A lower bound worked in full for NClO, (4e, 3o)

The model geometry is Cs, with these bond lengths in Å: N–Cl 1.46; Cl–O 1.49. Angle: O–Cl–N 125°. H is the Coulomb Hamiltonian of 4 electrons in the 3 natural orbitals of a ¹A′ CASSCF/cc-pVDZ solution, with 14 inner orbitals (13 a′, 1 a″) kept full.

Orbitals (Cs labels; main atomic weights):
1 (a″): π(N–Cl, Cl–O); Cl 3p 71%, O 2p 22%
2 (a″): mixed π; O 2p 52%, N 2p 39%
3 (a″): π*(N–Cl, Cl–O); N 2p 51%, O 2p 25%

With E_pq = Σ_σ a†_pσ a_qσ, and leaving out the constant energy of the nuclei and inner orbitals, H = Σ h_pq E_pq + ½ Σ (pq|rs)(E_pq E_rs − δ_qr E_ps). The integrals below, rounded to whole millihartrees (mEh), define this finite model, whose lower bounds say nothing about the continuum. Those not related to them by permutation symmetry are zero.
h₁₁ = −1841, h₂₂ = −1552, h₃₃ = −1347, h₁₂ = 23, h₁₃ = −12, h₂₃ = −140
(11|11) = 471, (22|22) = 449, (33|33) = 451, (11|22) = 382, (11|33) = 385, (22|33) = 432
(12|12) = 95, (13|13) = 72, (23|23) = 183
(11|12) = −2, (11|13) = 47, (11|23) = 54, (12|13) = 41, (12|22) = −41, (12|23) = −109, (12|33) = 2, (13|22) = −55, (13|23) = −12, (13|33) = −32, (22|23) = 39, (23|33) = −21

Enclose its lowest singlet energy E by a trial state and a certificate short enough to check.

Energy bounds are rounded outwards (lower ones down, upper ones up), and floors on eigenvalues are rounded down. Gaps come from the printed energies.

The determinant Φ with occupations |220⟩ has E₀ = 2h₁₁ + 2h₂₂ + (11|11) + (22|22) + 4(11|22) − 2(12|12) = −4528. These orthogonal functions have its spin:
E₃₂²Φ/2, with coupling to Φ (23|23) = 183, lies −2h₂₂ + 2h₃₃ − (22|22) + (33|33) − 4(11|22) + 4(11|33) + 2(12|12) − 2(13|13) = 470 above it
E₃₁²Φ/2, with coupling to Φ (13|13) = 72, lies −2h₁₁ + 2h₃₃ − (11|11) + (33|33) − 4(11|22) + 4(22|33) + 2(12|12) − 2(23|23) = 992 above it
On Φ and these, H − E₀ has the lower triangle [0; 183, 470; 72, 95, 992]. The coefficients 1, −0.34, −0.04 give E ≤ −4528 − 71.6968/1.1172 ≤ −4592.17. Full CI, which is numerically exact, gives E ≤ −4592.195, so the correlation energy E₀ − E is 64.195 mEh.

On 4 electrons, H is a sum over pairs of K = (h + h′)/3 + v, where h and h′ act on the pair's two electrons and v is their repulsion. A singlet has on average 3 singlet and 3 triplet pairs. Each costs at least K's lowest eigenvalue for its spin (the D condition). The normalized pair 11 has 2×(−1841)/3 + 471 = −756.3, and 12 has (−1841 − 1552)/3 + 382 ± 95. Here are K's blocks, as rounded lower triangles, each with a floor on its eigenvalues that was proved by exact elimination.
Singlet 11, 12, 13, 22, 23, 33: [−756.3; 8.0, −654.0; 60.8, 48.3, −605.7; 95.0, −47.1, −154.1, −585.7; 58.0, −168.0, −2.3, −10.8, −351.3; 72.0, −17.0, −50.9, 183.0, −95.7, −447.0] ≥ −871.6
Triplet 12, 13, 23: [−844.0; −33.7, −749.7; −50.0, 21.7, −717.3] ≥ −866.9
So E ≥ −3×871.6 − 3×866.9 = −5215.5, a gap of 971% of the correlation energy.

Holes give the Q condition. The full shell has the Fock elements F₁₁ = −1841 + 471 + 2×382 − 95 + 2×385 − 72 = −3, F₂₂ = −1552 + 449 + 2×382 − 95 + 2×432 − 183 = 247, F₃₃ = −1347 + 451 + 2×385 − 72 + 2×432 − 183 = 483, F₁₂ = −4, F₁₃ = 2 and F₂₃ = −55, and the energy tr(h + F) = −4013. Its 2 holes have −F for h and the same repulsion, and form one singlet pair.
Singlet 11, 12, 13, 22, 23, 33: [477.00; 2.83, 233.00; 63.64, 150.00, −23.00; 95.00, −52.33, −154.15, −45.00; 57.98, −166.00, −6.00, 132.94, −115.00; 72.00, −16.97, −48.08, 183.00, 48.08, −515.00] ≥ −579.20
So E ≥ −4013 − 579.20 = −4592.20, which is exact but for rounding, since any state of one pair is allowed.